Twelve spin-polarized electrons on Haldane's sphere at 2l = 23 with Coulomb repulsion

N = 12 spin-polarized electrons share the 24 orbitals of one Landau level on a sphere, a finite shell with l = 23/2. That is the value 2l = (7/3) N − 5 of Jain's ν = 3/7 state. With n_m the number of pairs of angular momentum 2l − m (m odd), and Haldane's pseudopotentials V_m as coefficients,
H = 0.466 n₁ + 0.2977 n₃ + 0.2399 n₅ + 0.2093 n₇ + 0.1901 n₉ + 0.177 n₁₁ + 0.1678 n₁₃ + 0.1612 n₁₅ + 0.1565 n₁₇ + 0.1533 n₁₉ + 0.1514 n₂₁ + 0.1506 n₂₃.
These are the rounded values for 1/r (in units of e²/εℓ) in the n = 0 Landau level, with r the chord in magnetic lengths ℓ and radius √(23/2). There is no neutralizing background. Bound the ground-state energy E.

Bounds are rounded outwards (lower ones down, upper ones up), and the certificate's constant down. Gaps come from the printed numbers.

The 12 numbers n_m ≥ 0 sum to 66. Spread evenly over the pair states they give 16.615, the mean energy of all 2,704,156 states. The occupations 100001111110000001111100 of the L_z orbitals give E ≤ 15.833. An unrestricted determinant (0.1 s) gives E ≤ 15.737. The best vector in 61,108 occupation states (4 s) gives E ≤ 15.440. Gaps to the best upper bound are given as shares of the 1.175 gained below that mean.

Minimizing ⟨H⟩ over mean n_m, under conditions that every state obeys, bounds E from below. The rank-k density multipole has the square G_k = 12 + 2 Σ R_k(m) n_m ≥ 0, where the 6j symbol in R_k(m) = 24(−1)^m{23/2 23/2 23−m; 23/2 23/2 k} makes it a polynomial in x = (23 − m)(24 − m)/287.5 − 1: R₁ = x, R₂ = (1725 x² + 6 x − 575)/1144.
With G₁ alone, the minimum 13.596 has n₇ ≈ 54.68 and n₉ = 351/31, where R₁ ≈ −0.054, −0.270 and G₁ = 0. Dually, with rounded multipliers, every V_m ≥ 0.2140 + 0.0890 R₁, and Σ R_k n_m ≥ −6, so E ≥ 66·0.2140 − 6·0.0890 ≥ 13.590.
With G₁ and G₂ alone, the minimum 14.506 has n₃ ≈ 1.68, n₅ ≈ 48.37 and n₂₃ ≈ 15.95, where R₂ ≈ −0.180, −0.447, 1.000 and G₁ = G₂ = 0. Dually, again with rounded multipliers, every V_m ≥ 0.2392 + 0.1513 R₁ + 0.0626 R₂, so E ≥ 66·0.2392 − 6·0.2139 ≥ 14.503.
With G₁, …, G₃ alone, the minimum 15.001 has n₃ ≈ 23.36, n₅ ≈ 13.06, n₁₃ ≈ 22.20 and n₁₅ ≈ 7.39, where R₃ ≈ −0.453, −0.279, 0.345, 0.079 and G₁ = G₂ = G₃ = 0.
With G₁, …, G₄ alone, the minimum 15.068 has n₃ ≈ 28.35, n₅ ≈ 1.28, n₉ ≈ 3.39, n₁₁ ≈ 26.87 and n₂₃ ≈ 6.11, where R₄ ≈ −0.256, 0.234, 0.141, −0.210, 1.000 and G₁ = G₂ = G₃ = G₄ = 0.
Each row gives the bound, and the multipole that its minimum violates most, both from unrounded n_m.
conditions | E ≥ | gap | worst multipole | time
G_k, k ≤ 1 | 13.596 | 157% | G₂ = −51 | <1 ms
G_k, k ≤ 2 | 14.506 | 79% | G₁₃ = −50 | <1 ms
G_k, k ≤ 3 | 15.001 | 37% | G₄ = −18 | <1 ms
G_k, k ≤ 4 | 15.068 | 32% | G₁₁ = −31 | <1 ms
G_k, k ≤ 5 | 15.081 | 31% | G₁₁ = −7.4 | 1 ms
G_k, k ≤ 6 | 15.081 | 31% | G₁₁ = −7.4 | 1 ms
G_k, k ≤ 8 | 15.081 | 31% | G₁₁ = −14 | 2 ms
G_k, k ≤ 10 | 15.081 | 31% | G₁₁ = −15 | 2 ms
G_k, k ≤ 12 | 15.140 | 26% | G₁₃ = −4.8 | 3 ms
G_k, k ≤ 16 | 15.152 | 25% | all ≥ 0 | 6 ms
Onsager's choice, subtracting the potential's own multipole expansion, gives 13.506 (gap 165%).

A rounded certificate for the full linear program subtracts
0.10234 G₁ + 0.06317 G₂ + 0.02958 G₃ + 0.00776 G₄ + 0.00029 G₉ + 0.00552 G₁₀ + 0.0097 G₁₁ + 0.00934 G₁₂ + 0.00447 G₁₃
from H, leaving the constant −2.78604 and pair energies ≥ 0.27177. So E ≥ 66·0.27177 − 2.78604 ≥ 15.150. The best trial state's excess of 0.290 over that sits, by unrounded values, in G₃ (22%), G₂ (22%), G₄ (17%), G₁₂ (11%), G₁₁ (10%) and G₁₀ (7%), with the other 11% in smaller terms. The unrounded certificate, which isn't printed, proves the stronger 15.152.

For cubic O, O†O + OO† has no three-body part, so it constrains the n_m too. Its positivity for O = a†a†a† (T1: 30 blocks up to 4×4, 30 ms) gives 15.330 (gap 9.4%). Adding O = a†a†a (T2: 34 blocks up to 12×12, 0.1 s) gives 15.401 (gap 3.3%). In all, 15.401 ≤ E ≤ 15.440, with the lower bound from the run with T2, whose own certificate isn't printed.

The mean n_m for m ≤ 19 at each optimum, and the structure factor from all the unrounded n_m (uncertified):
m | x | spread evenly | linear program | + T1, T2 | best trial
1 | 0.76 | 10.76 | 1.37 | 4.08 | 4.43
3 | 0.46 | 9.80 | 23.01 | 16.49 | 15.93
5 | 0.19 | 8.85 | 6.39 | 8.79 | 8.42
7 | −0.05 | 7.89 | 1.29 | 5.44 | 5.88
9 | −0.27 | 6.93 | 8.01 | 6.99 | 7.61
11 | −0.46 | 5.98 | 8.85 | 7.56 | 7.87
13 | −0.62 | 5.02 | 10.46 | 6.08 | 5.55
15 | −0.75 | 4.07 | 1.74 | 4.07 | 3.35
17 | −0.85 | 3.11 | 0 | 2.72 | 2.42
19 | −0.93 | 2.15 | 0 | 2.06 | 2.30
G_k/12 for k = 1, …, 12, linear program: 0, 0, 0, 0, 0.78, 3.40, 0.82, 1.15, 0, 0, 0, 0.
+ T1, T2: 0.00, 0.07, 0.19, 0.34, 1.13, 1.72, 1.06, 0.69, 0.45, 0.30, 0.23, 0.24.
Best trial: 0.00, 0.08, 0.18, 0.54, 0.86, 1.75, 1.03, 0.68, 0.46, 0.31, 0.24, 0.27.

Adding ⟨H⟩ ≤ 15.44 and extremizing each quantity proves that every ground state has 4.04 ≤ ⟨n₁⟩ ≤ 4.72, 14.68 ≤ ⟨n₃⟩ ≤ 17.23, 10.75 ≤ ⟨G₆⟩ ≤ 27.36 and G₁ ≤ 0.437. As L(L + 1) = 143.75 G₁, its angular momentum is L ≤ 7, out of a possible 72.